Frustrated O(3) quantum rotors on the kagome lattice

Each site of the infinite kagome lattice (corner-sharing triangles) has a unit vector n with 3 components, whose squared angular momentum L² has levels l(l + 1). A site has 4 neighbours.
H = ½ Σ L_i² + 2 Σ_⟨ij⟩ n_i·n_j.
Bound the ground-state energy per site, e.

Bounds are rounded outwards (lower ones down, upper ones up). Gaps come from the printed bounds.

Write the coupling as −4n·γn, where the matrix γ has −1/4 on bonds. Since (Σ n)² ≥ 0 on each triangle, −1 ≤ γ ≤ 1/2, and dropping L² gives e ≥ −2. Next give each bond the share |γ_ij| of its ends' kinetic energy. Its ground state is rotation invariant, and there it is |γ_ij| times the pendulum L² − 8 cos θ, with cos θ = −n_i·n_j, which is tridiagonal on the zonal harmonics C_l, since cos θ C_l = ((l + 1)C_(l+1) + l C_(l−1))/(2l + 1). Its off-diagonal entries are negative, so putting any positive numbers in place of the C_l bounds it by the least ratio of a row's value to its C_l. Successive ratios C_l/C_(l−1) = 0.565, 0.338, 0.219, 0.178, 1, 1, … give at least −4.524. The shares add up to ½ per site, so e ≥ −2.262.

Completing a square gives L_i² ≥ div F_i − F_i² for any tangent field F_i. For a matrix B = b(γ), let F_i be the part of (Bn)_i tangent to the sphere, and s = n_i·(Bn)_i. Then L_i² ≥ 2(B_ii − s) + s² − (Bn)_i², and s² − 2s ≥ −1. What is left of H is a quadratic form in unit vectors, which its extreme eigenvalue bounds, so
e ≥ tr b − 1/2 − ½ max(b² + 8γ),
with the trace taken per site and the maximum over −1 ≤ γ ≤ 1/2. Closed walks give tr γ² = 4/4² = 1/4, tr γ³ = −4/4³ = −1/16, tr γ⁴ = 28/4⁴, tr γ⁵ = −60/4⁵ and tr γ⁶ = 264/4⁶, while tr γ = 0.
b = 1.67 − 1.87γ has tr b = 1.67 and b² + 8γ = 2.7889 + 1.7542γ + 3.4969γ² ≤ 4.541, so e ≥ −1.101.
b = 1.97 − 2.29γ − 0.9γ² has tr b = 1.745 and b² + 8γ = 3.8809 − 1.0226γ + 1.6981γ² + 4.122γ³ + 0.81γ⁴ ≤ 4.36, so e ≥ −0.935.
b = 2.05 − 2.14γ − 1.36γ² − 0.67γ³ has tr b ≈ 1.75188 and b² + 8γ = 4.2025 − 0.774γ − 0.9964γ² + 3.0738γ³ + 4.7172γ⁴ + 1.8224γ⁵ + 0.4489γ⁶ ≤ 4.31, so e ≥ −0.904.
The spherical model's b = √(4.248 − 8γ) has tr b ≥ 1.7508 by Gauss quadrature, so e ≥ −0.874.

From above, independent rotors with |ψ|² = exp(κ cos θ), about axes that sum to zero on each triangle, have ⟨cos θ⟩ = m(κ) = coth κ − 1/κ and energy ¼κm − 2m². At κ = 3.3, m = 0.6997 and e ≤ −0.401. Let |ψ|² be the distribution of the directions of Gaussian vectors, each component with covariance R = (4 + 0.55 − 8γ)^(−1/2). Their correlation ρ ≤ −0.2588 across bonds gives ⟨n_i·n_j⟩ = (8/(3π))ρ ₂F₁(½, ½; 5/2; ρ²) ≤ −0.2211. The kinetic energy is ⅛ of the Fisher information under rotations, which forgetting the lengths can't raise. So it is at most ¾(R_ii (R⁻¹)_ii − 1) ≤ 0.3193, and e ≤ 0.3193 − 4 × 0.2211 ≤ −0.565.

The table collects the lower bounds, by the degree of b. Gaps to −0.565 are relative to the best trial state's |e|, 0.565.
method | e ≥ | gap | seconds
single bonds | −2.262 | 300% | –
degree 1 | −1.101 | 95% | 0.007
degree 2 | −0.935 | 65% | 0.009
degree 3 | −0.904 | 60% | 0.01
degree 5 | −0.879 | 56% | 0.02
degree 8 | −0.875 | 55% | 0.1
square root | −0.874 | 55% | 0.1
So −0.874 ≤ e ≤ −0.565. Second-order perturbation theory gives −(2 × 4)/6 ≈ −1.333, below the proved floor.

With N components, the coupling scaled as N(N − 1), and the better lower bound's gap relative to the size of the upper bound:
N | factor | e ≥ (bonds) | e ≥ (square root) | e ≤ | state | gap
2 | 1/3 | −0.791 | −0.327 | −0.167 | Gaussian | 96%
5 | 10/3 | −7.28 | −2.69 | −2.07 | Gaussian | 30%
9 | 12 | −25.66 | −9.18 | −7.98 | Gaussian | 15%
16 | 40 | −84.46 | −29.79 | −27.55 | Gaussian | 8.1%
32 | 496/3 | −346.60 | −121.07 | −116.48 | Gaussian | 3.9%